The monomer–dimer gas on a three-dimensional net with coordination 4, 5 and 6

The infinite net has sites A to E in each cell (r₁,r₂,r₃). The bonds are A–A(1,0,0), A–D, A–D(0,0,−1), A–E, A–E(0,0,−1), B–B(1,0,0), B–C, B–E, B–E(0,0,−1), C–C(1,0,0), C–D(0,−1,0), D–D(1,0,0) and their translates, where a bare letter means cell 0. Dimers cover bonds, no two sharing a site, with activity z = 1. Bound the pressure p = lim (ln Z)/N per site.

Bounds are rounded outwards (lower ones down, upper ones up). Gaps and percentages come from the printed numbers.

By Heilmann–Lieb the matching polynomial's roots are real, with squares x ≤ 4(6 − 1) = 20. So p is the mean of g(x) = ½ ln(1 + x), whose derivatives alternate in sign. By Godsil, ⟨xᵏ⟩ counts closed walks of length 2k on the tree of self-avoiding paths.

From A, the paths of 1, 2, … steps number 6, 24, 96, 366, 1362, and the closed walks of 2, 4, … steps 6, 6² + 2×5 + 2×4 + 2×3 = 60, 6³ + 2×6×24 + 2×5² + 2×4² + 2×3² + 96 = 700, then 8802 and 115672.
From B, the paths of 1, 2, … steps number 5, 17, 64, 248, 954, and the closed walks of 2, 4, … steps 5, 5² + 2×4 + 3×3 = 42, 5³ + 2×5×17 + 2×4² + 3×3² + 64 = 418, then 4564 and 53010.
From C, the paths of 1, 2, … steps number 4, 14, 54, 206, 806, and the closed walks of 2, 4, … steps 4, 4² + 2×4 + 2×3 = 30, 4³ + 2×4×14 + 2×4² + 2×3² + 54 = 280, then 2946 and 33520.
From D, the paths of 1, 2, … steps number 5, 21, 84, 316, 1206, and the closed walks of 2, 4, … steps 5, 5² + 2×5 + 3 + 2×4 = 46, 5³ + 2×5×21 + 2×5² + 3² + 2×4² + 84 = 510, then 6196 and 79470.
From E, the paths of 1, 2, … steps number 4, 18, 70, 260, 1012, and the closed walks of 2, 4, … steps 4, 4² + 2×5 + 2×4 = 34, 4³ + 2×4×18 + 2×5² + 2×4² + 70 = 360, then 4224 and 52632.
With six rings of 4 bonds per cell, the mean first departs from that on the tree of all non-reversing paths at k = 4: 5356 − 8×6/5 = 26732/5.

For k = 0, 1, …, the moments mₖ = ⟨xᵏ⟩ begin 1, 24/5, 212/5, 2268/5, 26732/5, 334304/5, 4351592/5, 58300728/5. The means of (20 − x)xᵏ begin 76/5, 268/5, 1972/5, 18628/5, 200336/5, 2334488/5.

A Gauss, Radau or Lobatto rule replaces the spectrum by a few weighted nodes with the same moments up to order K, fixing none, one or both ends of x's range as nodes. The others are the roots of a polynomial that is orthogonal under the weight which vanishes at those ends. The rule integrates a Hermite interpolant of g, whose remainder has one sign, so rules with a node at 0 give lower bounds and the others upper bounds.
K = 1: Lobatto gives (19/25) g(0) + (6/25) g(20), so p ≥ 0.365.
   Gauss gives g(24/5), so p ≤ 0.879.
K = 2: Radau gives (121/265) g(0) + (144/265) g(53/6), so p ≥ 0.621.
   Radau gives 0.9227 g(67/19) + (121/1565) g(20) ≈ 0.697 + 0.118, so p ≤ 0.815.
K = 3: Lobatto gives 0.3958 g(0) + 0.5762 g(493/67) + 0.02800 g(20) ≈ 0 + 0.6117 + 0.0426, so p ≥ 0.654.
   Gauss, from the roots of 121x² − 1563x + 2372, gives 0.6764 g(1.756) + 0.32363 g(11.161) ≈ 0.3429 + 0.4043, so p ≤ 0.748.
K = 4: Radau, from the roots of 593x² − 10047x + 32710, gives 0.2943 g(0) + 0.4974 g(4.397) + 0.2083 g(12.55) ≈ 0 + 0.419 + 0.271, so p ≥ 0.690.
   Radau, from the roots of 813x² − 9242x + 11495, gives 0.6161 g(1.422) + 0.3733 g(9.946) + 0.01057 g(20) ≈ 0.2725 + 0.4466 + 0.0161, so p ≤ 0.736.
K = 5: Lobatto, from the roots of 68970x² − 1059727x + 3003763, gives 0.2673 g(0) + 0.4761 g(3.749) + 0.2525 g(11.62) + 0.004099 g(20) ≈ 0 + 0.371 + 0.320 + 0.006, so p ≥ 0.697.
   Gauss, from the roots of 48138x³ − 1012091x² + 5193627x − 3852148, gives 0.4904 g(0.8893) + 0.3685 g(6.695) + 0.1411 g(13.44) ≈ 0.1560 + 0.3760 + 0.1884, so p ≤ 0.721.

Gaps are relative to the last row's midpoint, p ≈ 0.711, and some odd K are skipped.
K | p ≥ | p ≤ | gap/p
6 | 0.705 | 0.718 | 1.8%
7 | 0.7070 | 0.7135 | 0.91%
8 | 0.7092 | 0.7128 | 0.51%
10 | 0.7103 | 0.7114 | 0.15%
12 | 0.71063 | 0.71096 | 0.046%
13 | 0.71066 | 0.71086 | 0.028%
These rules and 13 exact moments took 8 s. The Mayer series begins 12/5 − 53/5 + 378/5 − 6683/10 ≈ −600.9, with growing terms. At K = 8, knowing only x ≤ 40 gives p ≤ 0.7132, and having no ceiling p ≤ 0.7135, which multiply the gap by 1.1 and 1.2.

The covered share of the sites is ρ = ⟨zx/(1 + zx)⟩. Its derivatives in x alternate too, and the rules without the top node are Padé approximants. These are the first few.
ρ ≤ 24z/(5 + 24z) ≤ 0.8276
ρ ≥ 144z/(30 + 265z) ≥ 0.4881
ρ ≤ (2904z + 11860z²)/(605 + 7815z + 11860z²) ≤ 0.7281
ρ ≥ (14232z + 115412z²)/(2965 + 50235z + 163550z²) ≥ 0.5981
ρ ≤ (1155312z + 14084928z² + 19260740z³)/(240690 + 5060455z + 25968135z² + 19260740z³) ≤ 0.6828
K = 13 gives 0.6525 ≤ ρ ≤ 0.6539. The Bethe approximation, which ignores rings, gives p ≈ 0.70996, and that lies 0.098% of p below the lower bound.